Intermediate Hamiltonians for a harmonic trap with a Gaussian dimple in two dimensions

In the continuum in two dimensions, H = −½∇² + V(r) (ħ = 1, unit mass), with V(r) = r²/2 − e^(−2r²). Bound the lowest level E with m = 0 and with |m| = 1, by splitting off a solvable harmonic Hamiltonian H₀ and projecting the rest on N functions. Errors, in brackets, are relative to the kinetic energy.

Bounds are rounded outwards (lower ones down, upper ones up). Errors come from the printed numbers.

Write H = H₀ + W with W > 0. By Cauchy–Schwarz, W ≥ Σ|i⟩(B⁻¹)ᵢⱼ⟨j| for any N functions, where Bᵢⱼ = ⟨i|1/W|j⟩. Bazley takes H₀'s lowest eigenstates, so the levels are bounded below by those of an N×N matrix, but capped at the first level of H₀ that is left out. Ritz's upper bound uses ⟨i|W|j⟩ in place of B⁻¹. Integrals and eigenvalues are enclosed in interval arithmetic, and errors are measured from the middle of a validated node count's interval. The tables give that matrix's lowest eigenvalue, the cap, and the resulting bounds.

For m = 0, 0.634244 < E < 0.634245, with a kinetic energy near 0.633, and the next level is between 2.82349 and 2.82350, with a kinetic energy near 1.53. The base potential 0.5r² − 1.25 leaves W = 1.25 − e^(−2r²). H₀'s levels begin −1/4, 7/4 and 3.75, and its first two reduced radial functions are √r e^(−r²/2) and (1 − r²)√r e^(−r²/2). In the first, ⟨1/W⟩ ≈ 1.291227, whose inverse 0.774457 replaces ⟨W⟩ = 11/12 ≈ 0.916667. For N = 2, with normalized functions, B ≈ [[1.291227, 0.3816979], [0.3816979, 1.131876]] and B⁻¹ ≈ [[0.860209, −0.290085], [−0.290085, 0.981313]].
N | matrix's lowest | cap | lower | Ritz | lower, next level
1 | 0.5245 | 7/4 | 0.524 (17%) | 0.667 (5.2%) | 1.75 (70%)
2 | 0.5713 | 3.75 | 0.571 (10%) | 0.6440 (1.5%) | 2.770 (3.5%)
3 | 0.6028 | 5.75 | 0.602 (5.1%) | 0.6377 (0.55%) | 2.784 (2.6%)
4 | 0.6189 | 7.75 | 0.618 (2.6%) | 0.6356 (0.21%) | 2.799 (1.6%)
6 | 0.63062 | 47/4 | 0.6306 (0.58%) | 0.63447 (0.036%) | 2.8154 (0.53%)

Lowering the base to 0.5r² − 4.2 makes W more nearly constant, but lowers the caps. In its lowest state, ⟨1/W⟩ ≈ 0.260256, whose inverse 3.84237 replaces ⟨W⟩ = 58/15 ≈ 3.86667. For N = 2, with normalized functions, B ≈ [[0.260256, 0.0152453], [0.0152453, 0.250861]] and B⁻¹ ≈ [[3.85610, −0.234342], [−0.234342, 4.00051]].
N | matrix's lowest | cap | lower | Ritz | lower, next level
1 | 0.64237 | −1.2 | −1.20 (290%) | 0.667 (5.2%) | −1.20 (263%)
2 | 0.63079 | 0.8 | 0.6307 (0.56%) | 0.6440 (1.5%) | 0.80 (132%)
3 | 0.63108 | 2.8 | 0.6310 (0.51%) | 0.6377 (0.55%) | 2.800 (1.5%)
4 | 0.63231 | 4.8 | 0.6323 (0.31%) | 0.6356 (0.21%) | 2.8210 (0.16%)
6 | 0.633678 | 8.8 | 0.63367 (0.091%) | 0.63447 (0.036%) | 2.8223 (0.078%)
The cap sets the lower bound on E at N = 1.
The lowered base gives the better lower bound on E at N = 2, 3, 4 and 6.

For |m| = 1, 1.879792 < E < 1.879793, with a kinetic energy near 1.09, and the next level is between 3.886194 and 3.886195, with a kinetic energy near 2.05. With the base 0.5r² − 1.25, H₀'s levels begin 3/4, 2.75 and 4.75, and its first two reduced radial functions are r^(3/2) e^(−r²/2) and (1 − r²/2)r^(3/2) e^(−r²/2). In the first, ⟨1/W⟩ ≈ 0.909529, whose inverse 1.09947 replaces ⟨W⟩ = 41/36 ≈ 1.13889. For N = 2, with normalized functions, B ≈ [[0.909529, 0.112678], [0.112678, 0.926563]] and B⁻¹ ≈ [[1.11629, −0.135750], [−0.135750, 1.09577]].
N | matrix's lowest | cap | lower | Ritz | lower, next level
1 | 1.8495 | 2.75 | 1.849 (2.8%) | 1.8889 (0.84%) | 2.75 (55%)
2 | 1.8570 | 4.75 | 1.857 (2.1%) | 1.8835 (0.34%) | 3.855 (1.5%)
3 | 1.8658 | 6.75 | 1.865 (1.4%) | 1.8814 (0.15%) | 3.861 (1.2%)
4 | 1.87182 | 8.75 | 1.8718 (0.73%) | 1.88050 (0.065%) | 3.869 (0.84%)
6 | 1.87744 | 51/4 | 1.8774 (0.22%) | 1.87995 (0.014%) | 3.8798 (0.31%)

Lowering the base to 0.5r² − 4.2 makes W more nearly constant, but lowers the caps. In its lowest state, ⟨1/W⟩ ≈ 0.245011, whose inverse 4.08145 replaces ⟨W⟩ = 184/45 ≈ 4.08889. For N = 2, with normalized functions, B ≈ [[0.245011, 0.00664313], [0.00664313, 0.245223]] and B⁻¹ ≈ [[4.08445, −0.110648], [−0.110648, 4.08092]].
N | matrix's lowest | cap | lower | Ritz | lower, next level
1 | 1.88145 | −0.2 | −0.20 (191%) | 1.8889 (0.84%) | −0.20 (199%)
2 | 1.87834 | 1.8 | 1.800 (7.3%) | 1.8835 (0.34%) | 1.80 (102%)
3 | 1.878296 | 3.8 | 1.8782 (0.15%) | 1.8814 (0.15%) | 3.800 (4.2%)
4 | 1.87874 | 5.8 | 1.8787 (0.10%) | 1.88050 (0.065%) | 3.8843 (0.092%)
6 | 1.879416 | 9.8 | 1.87941 (0.035%) | 1.87995 (0.014%) | 3.88526 (0.046%)
The cap sets the lower bound on E at N = 1 and 2.
The lowered base gives the better lower bound on E at N = 3, 4 and 6.